A local average in the repulsive lattice gas on the trillium lattice

The infinite trillium lattice has sites A, B, C and D in each cell (x,y,z). The bonds are A–B, A–B(0,1,0), A–C, A–C(0,0,−1), A–D(0,1,−1), A–D(1,1,−1), B–C, B–C(−1,0,0), B–D, B–D(0,0,−1), C–D(1,0,0), C–D(1,1,0) and their translates, where a bare letter means cell 0. Each site holds n = 0 or 1 particles. The Boltzmann weight has a factor (1/2)^(nᵢnⱼ) for each bond and (1/3)^nᵢ for each site. Bound ⟨nᵢ⟩ on site D, averaged over the lattice's symmetries, in any periodic Gibbs state.

Bounds are rounded outwards (lower ones down, upper ones up), and the gaps between them come from the printed numbers.

Averaging over lattice symmetries keeps a state Gibbs. In a Gibbs state any finite set of free sites has Boltzmann probabilities given its boundary (the Dobrushin–Lanford–Ruelle equations), but the boundary's distribution is unknown. So any quantity's average lies between its least and greatest conditional mean, and terms that average to zero by symmetry may be added to it first. The tables give these conditional means, with one boundary state for each distinct row of means, and in each ⟨X⟩ is the wanted average.

Let site 0 = A be free, with the boundary 1 = B, 2 = B(0,1,0), 3 = C, 4 = C(0,0,−1), 5 = D(0,1,−1), 6 = D(1,1,−1). Take X = n₀, Y = (n₁ + n₂ + n₃ + n₄ + n₅ + n₆)/6, V = (n₀n₁ + n₀n₂ + n₀n₃ + n₀n₄ + n₀n₅ + n₀n₆)/6 and W = (n₁n₃ + n₂n₅ + n₄n₆)/3. By symmetry ⟨X⟩ = ⟨Y⟩ and ⟨V⟩ = ⟨W⟩.
boundary | odds 0:1 | X | Y | V | W | X − (5/13)(X − Y) + (1/14)(V − W) | X − (7/24)(X − Y) + (3/25)(V − W)
000000 | 3:1 | 1/4 | 0 | 0 | 0 | 0.154 | 17/96
000001 | 6:1 | 1/7 | 1/6 | 1/42 | 0 | 0.154 | 0.153
000011 | 12:1 | 1/13 | 1/3 | 1/39 | 0 | 0.177 | 0.155
000101 | 12:1 | 1/13 | 1/3 | 1/39 | 1/3 | 545/3549 | 0.115
000111 | 24:1 | 1/25 | 1/2 | 1/50 | 1/3 | 0.195 | 0.137
001011 | 24:1 | 1/25 | 1/2 | 1/50 | 0 | 0.218 | 0.177
001111 | 48:1 | 1/49 | 2/3 | 2/147 | 1/3 | 0.246 | 0.171
010111 | 48:1 | 1/49 | 2/3 | 2/147 | 2/3 | 0.222 | 0.131
011111 | 96:1 | 1/97 | 5/6 | 5/582 | 2/3 | 0.280 | 0.171
111111 | 192:1 | 1/193 | 1 | 1/193 | 1 | 0.317 | 0.176
X − (5/13)(X − Y) + (1/14)(V − W) is least at 000101, so ⟨X⟩ ≥ 545/3549. X − (7/24)(X − Y) + (3/25)(V − W) is greatest at 000000, so ⟨X⟩ ≤ 17/96.

Using every such identity gives a linear program for the boundary states' probabilities. Each row below adds one set of free sites, which replaces any that it contains. Gaps are relative to |⟨nᵢ⟩|, which is 0.160 at the last row's midpoint.
region added | unknowns | ⟨nᵢ⟩ ≥ | ⟨nᵢ⟩ ≤ | gap | time
each single site | 16 | 0.153 | 0.177 | 15% | <0.01 s
A, B | 272 | 0.1585 | 0.1623 | 2.4% | 0.06 s
A, B, C | 720 | 0.1585 | 0.1617 | 2.0% | 0.2 s

In row 2, the range is [0.0102, 0.2259] from one region and its own symmetries alone, [0.1547, 0.1858] with identities between single sites and [0.1584, 0.1626] with those between pairs. With the weight (1/2)^(nᵢnⱼ) changed to w^(nᵢnⱼ), row 2 gives [0.1236, 0.1362] at w = 1/5, [0.1385, 0.1463] at w = 1/3, [0.1816, 0.1831] at w = 2/3 and [0.2042, 0.2047] at w = 4/5.